Adsorbed layer on the rectangular lattice, with V₁, V₂, V₄ and W

The infinite rectangular lattice consists of the integer points (x, y), with metric R² = x² + 2y². Each site has an occupation n = 0 or 1, and H = Σ V nᵢnⱼ + Σ W nᵢnⱼnₖ, counting each pair once, with couplings labelled by symmetry class. The particles model adatoms on the hollow sites of an fcc(110) face, ignoring any lower symmetry of the substrate. W acts on every image of the straight row (0,0), (1,0), (2,0) (1 per site).

class | R² | example | pairs per site
1 | 1 | (0,0) to (1,0) | 1
2 | 2 | (0,0) to (0,1) | 1
4 | 4 | (0,0) to (2,0) | 1

Bound the least energy per site E₀ at each coverage θ from 0 to 1, for (V₁, V₂, V₄, W) = (5, −2, 2, 1), (4, 2, 2, −1), (3, −1, 2, 1), (5, 3, 3, −1), (6, 1, 1, −1), (5, −1, 1, −1), (−12, 5, 2, 2), (8, 1, −2, −1), (10, −2, 5, 1) and (−3, 2, 1, 1).

With spatial averages θ = ⟨n⟩, P = ⟨nᵢnⱼ⟩ and T = ⟨nᵢnⱼnₖ⟩, the energy per site is E = V₁P₁ + V₂P₂ + V₄P₄ + WT. An inequality that holds in every state of a small cluster can be averaged over all the cluster's symmetry images. That makes it a linear constraint on these moments in any configuration, periodic or not. Below, a, b, c, … are the values on a cluster's sites, in order, and brackets give the classes of their pairs. Coexisting domains of two structures attain the chord between their points (θ, E). Kanamori's method proves a chord to be E₀ by writing E minus the chord as a sum of nonnegative terms.

For (5, −2, 2, 1), E = 5P₁ − 2P₂ + 2P₄ + T. A search of periodic cells suggests these structures, with moments (θ, P₁, P₂, P₄, T):
I: the empty lattice; (0, 0, 0, 0, 0); E = 0
II: particles only where x ≡ 0 mod 3 (3-site cell); (1/3, 0, 1/3, 0, 0); E = −2/3
III: particles only where x ≡ 0 mod 2 (2-site cell); (1/2, 0, 1/2, 1/2, 0); E = 0
IV: vacancies only where x ≡ 0 mod 3 (3-site cell); (2/3, 1/3, 2/3, 1/3, 0); E = 1
V: the full lattice; (1, 1, 1, 1, 1); E = 6

On the pair a (0,0), b (0,1) [in class 2], L₁ = ⟨b(1−a)⟩ = θ − P₂ ≥ 0.
Chord I–II is exact, as E + 2θ = 2L₁ + 5P₁ + 2P₄ + T ≥ 0.
On the straight row a (0,0), b (1,0), c (2,0) [ab, bc in class 1; ac in 4; abc in T], L₂ = ⟨(1−a)(1−b)(1−c)⟩ = 1 − 3θ + 2P₁ + P₄ − T ≥ 0.
Chord II–III is exact, as E − (4θ − 2) = 2L₁ + 2L₂ + P₁ + 3T ≥ 0.
On the sites of L₂, ⟨a(1−b)(1−c) + c(1−a)(1−b)⟩ = 2θ − 2P₁ − 2P₄ + 2T, so L₃ = θ − P₁ − P₄ + T ≥ 0.
Chord III–IV is exact, as E − (6θ − 3) = 2L₁ + 3L₂ + L₃ + 3T ≥ 0.
On (0,0), (2,0) [in class 4], L₄ = ⟨(1−a)(1−b)⟩ = 1 − 2θ + P₄ ≥ 0.
Chord IV–V is exact, as E − (15θ − 9) = 2L₁ + 6L₂ + 7L₃ + 3L₄ ≥ 0.

So at chemical potential μ the ground state has θ = 1/3 for −2 < μ < 4, θ = 1/2 for 4 < μ < 6 and θ = 2/3 for 6 < μ < 15. A linear program at fixed θ also bounds E₀, starting from the range that the one-site moment leaves each term alone (Fréchet's inequalities). The table gives its bound at the θ of II, III and IV as larger clusters are admitted, and the worst gap there, relative to the 41/27 by which IV beats a random arrangement with the same θ, which has E = 68/27.

θ | 1/3 | 1/2 | 2/3 | gap
each term alone (Fréchet) | −2/3 | −1 | 1 | 66%
plus L on ≤ 3 sites | −2/3 | 0 | 1 | 0

For (4, 2, 2, −1), E = 4P₁ + 2P₂ + 2P₄ − T. The candidates are:
I: θ = 0, E = 0
VI: particles only where x − y ≡ 0 mod 3 (3-site cell); (1/3, 0, 0, 0, 0); E = 0
VII: particles only where x + y ≡ 0 mod 2 (2-site cell); (1/2, 0, 0, 1/2, 0); E = 1
VIII: vacancies only where x − y ≡ 0 mod 3 (3-site cell); (2/3, 1/3, 1/3, 1/3, 0); E = 8/3
V: θ = 1, E = 7

On (0,0), (1,0), (2,0) [ab, bc in class 1; abc in T], ⟨ab(1−c) + bc(1−a)⟩ = 2P₁ − 2T, so L₅ = P₁ − T ≥ 0.
Chord I–VI is exact, as E = L₅ + 3P₁ + 2P₂ + 2P₄ ≥ 0.
Chord VI–VII is exact, as E − (6θ − 2) = 2L₂ + 2P₂ + T ≥ 0.
On the sites of L₁, L₆ = ⟨(1−a)(1−b)⟩ = 1 − 2θ + P₂ ≥ 0.
Chord VII–VIII is exact, as E − (10θ − 4) = 2L₂ + 2L₆ + T ≥ 0.
Chord VIII–V is exact, as E − (13θ − 6) = 3L₂ + 2L₃ + L₄ + 2L₆ ≥ 0.
So θ = 1/3 for 0 < μ < 6, θ = 1/2 for 6 < μ < 10 and θ = 2/3 for 10 < μ < 13. At θ = 1/2 the linear program's bound, with Fréchet's inequalities always kept, drops from 1 to 0 without L₂. No other single L matters there.

For (3, −1, 2, 1), E = 3P₁ − P₂ + 2P₄ + T. The candidates are:
I: θ = 0, E = 0
II: θ = 1/3, E = −1/3
IX: particles only where x ≡ 0, 1 mod 4 (4-site cell); (1/2, 1/4, 1/2, 0, 0); E = 1/4
IV: θ = 2/3, E = 1
V: θ = 1, E = 5

Chord I–II is exact, as E + θ = L₁ + 3P₁ + 2P₄ + T ≥ 0.
Chord II–IX is exact, as E − ((7/2)θ − 3/2) = L₁ + (3/2)L₂ + (1/2)P₄ + (5/2)T ≥ 0.
Chord IX–IV is exact, as E − ((9/2)θ − 2) = L₁ + (3/2)L₂ + (1/2)L₄ + (5/2)T ≥ 0.
Chord IV–V is exact, as E − (12θ − 7) = L₁ + 4L₂ + 5L₃ + 3L₄ ≥ 0.
So θ = 1/3 for −1 < μ < 7/2, θ = 1/2 for 7/2 < μ < 9/2 and θ = 2/3 for 9/2 < μ < 12.

For (5, 3, 3, −1), E = 5P₁ + 3P₂ + 3P₄ − T. The candidates are:
I: θ = 0, E = 0
VI: θ = 1/3, E = 0
X: particles only where x + 2y ≡ 0, 1 mod 4 (4-site cell); (1/2, 1/4, 0, 0, 0); E = 5/4
VIII: θ = 2/3, E = 11/3
V: θ = 1, E = 10

Chord I–VI is exact, as E = L₅ + 4P₁ + 3P₂ + 3P₄ ≥ 0.
Chord VI–X is exact, as E − ((15/2)θ − 5/2) = (5/2)L₂ + 3P₂ + (1/2)P₄ + (3/2)T ≥ 0.
Chord X–VIII is exact, as E − ((29/2)θ − 6) = (5/2)L₂ + (1/2)L₄ + 3L₆ + (3/2)T ≥ 0.
Chord VIII–V is exact, as E − (19θ − 9) = 4L₂ + 3L₃ + 2L₄ + 3L₆ ≥ 0.
So θ = 1/3 for 0 < μ < 15/2, θ = 1/2 for 15/2 < μ < 29/2 and θ = 2/3 for 29/2 < μ < 19. At θ = 1/2 the linear program's bound drops from 5/4 to 0 without L₂. No other single L matters there.

For (6, 1, 1, −1), E = 6P₁ + P₂ + P₄ − T. The candidates are:
I: θ = 0, E = 0
VI: θ = 1/3, E = 0
VII: θ = 1/2, E = 1/2
V: θ = 1, E = 7

Chord I–VI is exact, as E = L₅ + 5P₁ + P₂ + P₄ ≥ 0.
Chord VI–VII is exact, as E − (3θ − 1) = L₂ + 4P₁ + P₂ ≥ 0.
Chord VII–V is exact, as E − (13θ − 6) = 5L₂ + 4L₃ + L₆ ≥ 0.
So θ = 1/3 for 0 < μ < 3 and θ = 1/2 for 3 < μ < 13. At θ = 1/2 the linear program's bound drops from 1/2 to 0 without L₂. No other single L matters there.

For (5, −1, 1, −1), E = 5P₁ − P₂ + P₄ − T. The candidates are:
I: θ = 0, E = 0
II: θ = 1/3, E = −1/3
III: θ = 1/2, E = 0
V: θ = 1, E = 4

Chord I–II is exact, as E + θ = L₁ + L₅ + 4P₁ + P₄ ≥ 0.
Chord II–III is exact, as E − (2θ − 1) = L₁ + L₂ + 3P₁ ≥ 0.
Chord III–V is exact, as E − (8θ − 4) = L₁ + 4L₂ + 3L₃ ≥ 0.
So θ = 1/3 for −1 < μ < 2 and θ = 1/2 for 2 < μ < 8. At θ = 1/2 the linear program's bound drops from 0 to −1/2 without L₂. No other single L matters there.

For (−12, 5, 2, 2), E = −12P₁ + 5P₂ + 2P₄ + 2T. The candidates are:
I: θ = 0, E = 0
XI: particles only where y ≡ 0 mod 2 (2-site cell); (1/2, 1/2, 0, 1/2, 1/2); E = −4
V: θ = 1, E = −3

On (0,0), (1,0), (2,0) [ab, bc in 1; ac in 4], the integer N = a−b+c has ⟨N⟩ = θ and ⟨N²⟩ = 3θ − 4P₁ + 2P₄, so N(N−1) ≥ 0 gives L₇ = θ − 2P₁ + P₄ ≥ 0.
Chord I–XI is exact, as E + 8θ = 3L₃ + L₅ + 5L₇ + 5P₂ ≥ 0.
Chord XI–V is exact, as E − (2θ − 5) = 3L₃ + L₅ + 5L₆ + 5L₇ ≥ 0.
So θ = 1/2 for −8 < μ < 2. At θ = 1/2 the linear program's bound drops from −4 to −5 without L₃ and −6 without L₇. No other single L matters there.

For (8, 1, −2, −1), E = 8P₁ + P₂ − 2P₄ − T. The candidates are:
I: θ = 0, E = 0
VII: θ = 1/2, E = −1
V: θ = 1, E = 6

Chord I–VII is exact, as E + 2θ = 2L₃ + 3L₅ + 7P₁ + P₂ ≥ 0.
Chord VII–V is exact, as E − (14θ − 8) = 7L₂ + 9L₃ + 3L₅ + L₆ ≥ 0.
So θ = 1/2 for −2 < μ < 14.

For (10, −2, 5, 1), E = 10P₁ − 2P₂ + 5P₄ + T. The candidates are:
I: θ = 0, E = 0
II: θ = 1/3, E = −2/3
IV: θ = 2/3, E = 11/3
V: θ = 1, E = 14

Chord I–II is exact, as E + 2θ = 2L₁ + 10P₁ + 5P₄ + T ≥ 0.
Chord II–IV is exact, as E − (13θ − 5) = 2L₁ + 5L₂ + 6T ≥ 0.
Chord IV–V is exact, as E − (31θ − 17) = 2L₁ + 11L₂ + 12L₃ + 6L₄ ≥ 0.
So θ = 1/3 for −2 < μ < 13 and θ = 2/3 for 13 < μ < 31.

For (−3, 2, 1, 1), E = −3P₁ + 2P₂ + P₄ + T. The candidates are:
I: θ = 0, E = 0
X: θ = 1/2, E = −3/4
V: θ = 1, E = 1

On the sites of L₅, L₈ = ⟨b(1−a)(1−c)⟩ = θ − 2P₁ + T ≥ 0.
Chord I–X is exact, as E + (3/2)θ = L₇ + (1/2)L₈ + 2P₂ + (1/2)T ≥ 0.
Chord X–V is exact, as E − ((7/2)θ − 5/2) = (1/2)L₄ + 2L₆ + (1/2)L₇ + L₈ ≥ 0.
So θ = 1/2 for −3/2 < μ < 7/2. At θ = 1/2 the linear program's bound drops from −3/4 to −1 without L₇ and −5/6 without L₈. No other single L matters there.

The searches whose results were kept took 0.05 s, with candidate clusters and inequalities already listed.